Local energies for hard-core bosons on a tree of five sites

The bonds ⟨ij⟩ are 1–2, 2–3, 2–4, 4–5. N bosons, at most one to a site, have H = Σ [V nᵢnⱼ − t(bᵢ†bⱼ + bⱼ†bᵢ)]. Enclose the lowest eigenvalue E₀ for
  (a) N = 3; t = 3; V = 4
  (b) N = 3; t = 1; V = 6
  (c) N = 3; t = 1 on 4–5 and 2 elsewhere; V = −4 on 2–4, 4 on 4–5 and 8 elsewhere

Bounds are rounded outwards (lower ones down, upper ones up). Percentages come from the rounded numbers as printed.

(a) No off-diagonal element is positive, so by Perron–Frobenius some ground state is nonnegative and has every symmetry. Up to the site permutation (1 3), the amplitudes (with their weights) are ψ₁ on 11100 (1), ψ₂ on 11010 (2), ψ₃ on 11001 (2), ψ₄ on 10110 (1), ψ₅ on 10101 (1), ψ₆ on 10011 (2), ψ₇ on 01011 (1). The weight w counts the configurations that share an amplitude. H is symmetric for the squared norm Σ wψ², and ⟨H⟩ = Σ wψ(Hψ)/Σ wψ². On the amplitudes, H acts as
  (Hψ)₁ = 8ψ₁ − 3ψ₄
  (Hψ)₂ = 8ψ₂ − 3ψ₃ − 3ψ₄
  (Hψ)₃ = −3ψ₂ + 4ψ₃ − 3ψ₅ − 3ψ₆
  (Hψ)₄ = −3ψ₁ − 6ψ₂ − 3ψ₅
  (Hψ)₅ = −6ψ₃ − 3ψ₄
  (Hψ)₆ = −3ψ₃ + 4ψ₆ − 3ψ₇
  (Hψ)₇ = −6ψ₆ + 8ψ₇
The row sums are 5, 2, −5, −12, −9, −2, 2, so E₀ ≥ −12 (Gershgorin).

For any positive ψ, the lowest level is a weighted average of the entry-by-entry ratios Hψ/ψ, as the overlap of ψ with that nonnegative ground state shows. So the least ratio is a lower bound (Barta), while ⟨H⟩ is an upper bound. ψ = (2, 2, 3, 6, 6, 2, 1) gives Hψ = (−2, −11, −18, −36, −36, −4, −4), with ratios −1, −5.5, −6, −6, −6, −2, −4. The least gives E₀ ≥ −6, and ⟨H⟩ = (−4 − 44 − 108 − 216 − 216 − 16 − 4)/(4 + 8 + 18 + 36 + 36 + 8 + 1) = −608/111 ≤ −5.4774.

ψ = (4, 6, 9, 18, 19, 4, 2) gives Hψ = (−22, −33, −51, −105, −108, −17, −8), with ratios of about −5.5, −5.5, −5.67, −5.83, −5.68, −4.25, −4. The least gives E₀ ≥ −35/6 ≥ −5.8334, and ⟨H⟩ = (−88 − 396 − 918 − 1890 − 2052 − 136 − 16)/(16 + 72 + 162 + 324 + 361 + 32 + 4) = −5496/971 ≤ −5.6601.

ψ = (18, 26, 38, 80, 82, 14, 7) gives Hψ = (−96, −146, −214, −456, −468, −79, −28), with ratios of about −5.33, −5.62, −5.63, −5.7, −5.71, −5.64, −4. The least gives E₀ ≥ −234/41 ≥ −5.7074, and ⟨H⟩ = (−1728 − 7592 − 16264 − 36480 − 38376 − 2212 − 196)/(324 + 1352 + 2888 + 6400 + 6724 + 392 + 49) ≤ −5.6731.

Hence −5.7074 ≤ E₀ ≤ −5.6731, a gap of 0.60% of the trial energy's depth below the best unsymmetrized configuration (at 0). Numerically (uncertified) E₀ ≈ −5.6741, so the lower bound has 97% of the slack.

(b) Now
  (Hψ)₁ = 12ψ₁ − ψ₄
  (Hψ)₂ = 12ψ₂ − ψ₃ − ψ₄
  (Hψ)₃ = −ψ₂ + 6ψ₃ − ψ₅ − ψ₆
  (Hψ)₄ = −ψ₁ − 2ψ₂ − ψ₅
  (Hψ)₅ = −2ψ₃ − ψ₄
  (Hψ)₆ = −ψ₃ + 6ψ₆ − ψ₇
  (Hψ)₇ = −2ψ₆ + 12ψ₇
The row sums are 11, 10, 3, −4, −3, 4, 10, so E₀ ≥ −4.

ψ = (1, 1, 1, 5, 5, 1, 1) gives Hψ = (7, 6, −1, −8, −7, 4, 10), with ratios 7, 6, −1, −1.6, −1.4, 4, 10. The least gives E₀ ≥ −8/5 = −1.6, and ⟨H⟩ = (7 + 12 − 2 − 40 − 35 + 8 + 10)/(1 + 2 + 2 + 25 + 25 + 2 + 1) = −20/29 ≤ −0.6896.

ψ = (2, 2, 3, 18, 18, 1, 1) gives Hψ = (6, 3, −3, −24, −24, 2, 10), with ratios of about 3, 1.5, −1, −1.33, −1.33, 2, 10. The least gives E₀ ≥ −4/3 ≥ −1.3334, and ⟨H⟩ = (12 + 12 − 18 − 432 − 432 + 4 + 10)/(4 + 8 + 18 + 324 + 324 + 2 + 1) = −844/681 ≤ −1.2393.

ψ = (7, 8, 14, 88, 90, 3, 1) gives Hψ = (−4, −6, −17, −113, −116, 3, 6), with ratios of about −0.57, −0.75, −1.21, −1.28, −1.29, 1, 6. The least gives E₀ ≥ −58/45 ≥ −1.2889, and ⟨H⟩ = (−28 − 96 − 476 − 9944 − 10440 + 18 + 6)/(49 + 128 + 392 + 7744 + 8100 + 18 + 1) = −1310/1027 ≤ −1.2755.

Hence −1.2889 ≤ E₀ ≤ −1.2755, a gap of 1.1% of the trial energy's depth below the best unsymmetrized configuration (at 0). Numerically E₀ ≈ −1.2771, so the lower bound has 88% of the slack.

(c) Now
  (Hψ)₁ = 16ψ₁ − 2ψ₄
  (Hψ)₂ = 4ψ₂ − ψ₃ − 2ψ₄
  (Hψ)₃ = −ψ₂ + 8ψ₃ − 2ψ₅ − 2ψ₆
  (Hψ)₄ = −2ψ₁ − 4ψ₂ − ψ₅
  (Hψ)₅ = −4ψ₃ − ψ₄
  (Hψ)₆ = −2ψ₃ + 4ψ₆ − 2ψ₇
  (Hψ)₇ = −4ψ₆
The row sums are 14, 1, 3, −7, −5, 0, −4, so E₀ ≥ −7.

ψ = (1, 1, 1, 3, 3, 1, 2) gives Hψ = (10, −3, −1, −9, −7, −2, −4), with ratios of about 10, −3, −1, −3, −2.33, −2, −2. The least gives E₀ ≥ −3, and ⟨H⟩ = (10 − 6 − 2 − 27 − 21 − 4 − 8)/(1 + 2 + 2 + 9 + 9 + 2 + 4) = −2.

ψ = (2, 6, 4, 17, 14, 3, 5) gives Hψ = (−2, −14, −8, −42, −33, −6, −12), with ratios of about −1, −2.33, −2, −2.47, −2.36, −2, −2.4. The least gives E₀ ≥ −42/17 ≥ −2.4706, and ⟨H⟩ = (−4 − 168 − 64 − 714 − 462 − 36 − 60)/(4 + 72 + 32 + 289 + 196 + 18 + 25) = −377/159 ≤ −2.3710.

ψ = (10, 31, 19, 89, 69, 13, 22) gives Hψ = (−18, −73, −43, −213, −165, −30, −52), with ratios of about −1.8, −2.35, −2.26, −2.39, −2.39, −2.31, −2.36. The least gives E₀ ≥ −213/89 ≥ −2.3933, and ⟨H⟩ = (−180 − 4526 − 1634 − 18957 − 11385 − 780 − 1144)/(100 + 1922 + 722 + 7921 + 4761 + 338 + 484) ≤ −2.3760.

Hence −2.3933 ≤ E₀ ≤ −2.3760, a gap of 0.73% of the trial energy's depth below the best unsymmetrized configuration (at 0). Numerically E₀ ≈ −2.3763, so the lower bound has 98% of the slack.